A spin-1 Coulomb problem with Weyl spin–orbit coupling, in a Zeeman field

In effective atomic units, H = ½p² + 1.5S·p − 0.05S_z − 1/r, with spin-1 matrices S. Enclose E, the second level with J_z = L_z + S_z = 1, in the 3D continuum.

Bounds are rounded outwards (lower ones down, upper ones up). Gaps and percentages come from the printed numbers.

Without the attraction, H₀ has the lowest band ½p² − √((1.5p_x)² + (1.5p_y)² + (1.5p_z − 0.05)²). At its minimum the spin lies along the field, and the energy is E₀ = −1.5²/2 − 0.05 = −1.175.

Giving 0.125p² to the attraction puts its second level in this sector, n = 2, at −0.125/0.25. Then the band of H₀ − 0.125p² starts at −1.5²/1.5 − 0.05 = −1.55. Together, E ≥ −2.0500.

To prove E ≥ ε, show that H − ε has at most one negative eigenvalue. For a share t of the kinetic energy, write H − ε = [t(p² + λ²)/2 − 1/r] + W. The bracket is diagonal in the Sturmians, which are Coulomb functions with the common exponent λ and ⟨1/r⟩ = 1, here times i^ℓ. Its entries are tλn − 1, with n = radial nodes + ℓ + 1, so only the first few are negative. If W ≥ 0, then W ≥ WP(PWP)⁻¹PW for any projector P (Aronszajn), and with P on a few Sturmians that leaves a finite matrix.

Now P takes all Sturmians with n ≤ N. The upper bound is Rayleigh–Ritz's in the same shells, with its own λ, and both are checked in interval arithmetic.
N | functions | λ | t | lower | upper | gap/binding | seconds, given λ
2 | 4 | 1.9 | 0.21 | −1.86 | −0.1 | 3.7 | 0.009
3 | 10 | 1.9 | 0.184 | −1.77 | −1.11 | 1.4 | 0.01
5 | 31 | 1.9 | 0.157 | −1.673 | −1.619 | 0.11 | 0.01
7 | 64 | 1.9 | 0.15 | −1.6507 | −1.6435 | 0.015 | 0.01
10 | 136 | 1.9 | 0.15 | −1.64705 | −1.64676 | 6.1e-4 | 0.03
14 | 274 | 1.9 | 0.15 | −1.6469043 | −1.6469008 | 7.4e-6 | 0.09
20 | 571 | 1.9 | 0.15 | −1.6469026087 | −1.6469026049 | 8.1e-9 | 0.4
The binding energy obeys 0.4719026049 ≤ E₀ − E ≤ 0.4719026087, and relative gaps use its lower end. The earlier lower bound falls short of the best upper one by 85% (shared kinetic energy).

Keeping only the lowest angular momenta, at N = 10 and the same λ, with t searched afresh:
max ℓ | its weight in ψ at N = 20 (uncertified) | lower | upper
0 | 8.4e-4 | −2.08 | −0.1
1 | 0.3378 | −1.86 | −1.08
2 | 0.4844 | −1.76 | −1.43
3 | 0.1736 | −1.6504 | −1.6445
4 | 0.0033 | −1.64706 | −1.64674

The best Ritz function's moments (uncertified) are ⟨1/r⟩ ≈ 0.634, ⟨r⟩ ≈ 1.86, ⟨S·p⟩ ≈ −1.75 and ⟨S_z⟩ ≈ 0.308.

Other levels, bounded the same way:
sector | level | lower | upper | level − E ≥ | ≤
J_z = 0 | 1 | −2.11667 | −2.11666 | −0.46977 | −0.46975
J_z = 2 | 1 | −1.65592 | −1.65591 | −0.00902 | −0.00900
J_z = −1 | 1 | −2.08491 | −2.08489 | −0.43801 | −0.43798
J_z = 1 | 1 | −2.14788 | −2.14787 | −0.50098 | −0.50096

Varying the Zeeman field:
Zeeman field | E₀ | binding at least | at most
0 | −1.125 | 0.50926 | 0.50927
0.025 | −1.15 | 0.48987 | 0.48988
0.05 | −1.175 | 0.47190 | 0.47191
0.1 | −1.225 | 0.43988 | 0.43989
0.2 | −1.325 | 0.38910 | 0.38912